He⁺ in a spherical cavity with a Robin wall: Temple and Lehmann bounds

In atomic units, H = −½∇² − 2/r acts in the 3D continuum region r < 1, with ∂ψ/∂r = −ψ at r = 1. Enclose E, the lowest level with ℓ = 0. Levels are counted within that sector.

Bounds, including intermediate ones, are rounded outwards (lower ones down, upper ones up). Gaps and percentages come from the printed numbers.

If E < ρ ≤ E₂, the second level, then (H − E)(H − ρ) ≥ 0. That gives Temple's E ≥ ⟨H⟩ − variance/(ρ − ⟨H⟩) whenever ⟨H⟩ < ρ. A polynomial with one node whose local energy Hψ/ψ is proved to exceed 5.23 shows that E₂ does too. Rounding down, take ρ = 5.2.

Put r = x and write the radial function as f(x). On 0 < x < 1,
  Hf = [−x f″ − 2f′ − 4f]/(2x).
The measure is x² dx, and f needs f′(1) = −f(1). The first three basis functions are
  f₁ = 2 − x,  Hf₁ = −3/x + 2
  f₂ = 3x − 2x²,  Hf₂ = −3/x + 4x
  f₃ = 4x² − 3x³,  Hf₃ = −12 + 10x + 6x²
i, j | ⟨fᵢ, fⱼ⟩ | ⟨fᵢ, Hfⱼ⟩ | ⟨Hfᵢ, Hfⱼ⟩
1, 1 | 8/15 | −7/6 | 13/3
1, 2 | 13/30 | −4/5 | 4
2, 2 | 13/35 | −13/30 | 21/5
1, 3 | 38/105 | −3/5 | 29/10
2, 3 | 9/28 | −26/105 | 7/2
3, 3 | 2/7 | −17/420 | 152/35

Alone, f₁ has ⟨H⟩ = −35/16 ≈ −2.188 and variance 3.340. Subtracting 3.340/7.388 ≈ 0.452 gives E ≥ −2.640.
The 2×2 secular equation 65ε² − 182ε − 847 = 0 has roots −2.4717 and 5.2718 (rounded up), so E ≤ −2.4717. Lehmann's vector, which maximizes the Temple bound, is near
  f = 3f₁ − 2f₂ = 6 − 9x + 4x²,
  Hf = −3/x + 6 − 8x,
with ⟨H⟩ = −553/228 ≈ −2.4254 and variance 1.3015. Subtracting 1.3015/7.6254 ≈ 0.1707 gives E ≥ −2.597.
The 3×3 secular equation 176ε³ − 4949ε² + 10052ε + 58506 = 0 has roots −2.4919, 5.2625 and 25.349 (rounded up), so E ≤ −2.4919. Lehmann's vector is near
  f = 30f₁ − 29f₂ + 7f₃ = 60 − 117x + 86x² − 21x³,
  Hf = −3/x − 24 − 46x + 42x²,
with ⟨H⟩ = −73871/31026 ≈ −2.381 and variance 0.8560. Subtracting 0.8560/7.581 ≈ 0.113 gives E ≥ −2.494.

More polynomials close the gap, which is given relative to Δ = E₂ − E ≈ 7.73:
functions | Ritz upper | Temple with Ritz's vector | Lehmann lower | gap/Δ | seconds
1 | −2.18 | −2.64 | −2.64 | 0.060 | 0.001
2 | −2.47 | −2.61 | −2.60 | 0.017 | 0.002
3 | −2.4919 | −2.5031 | −2.4937 | 2.3e-4 | 0.003
4 | −2.49270 | −2.49308 | −2.49294 | 3.1e-5 | 0.003
6 | −2.492722434 | −2.492722525 | −2.492722482 | 6.2e-9 | 0.006

At ρ = 5.2, raising the lower bound from −2.4937 to −2.492722482 closes 54% of the 3-function gap.

Local-energy bounds on the lowest level at four values of ℓ:
ℓ | lower | upper
0 | −2.4928 | −2.4927
1 | 0.9549 | 0.9550
2 | 4.9132 | 4.9133
3 | 9.9059 | 9.9060
So E lies below every level of ℓ = 1, 2 and 3.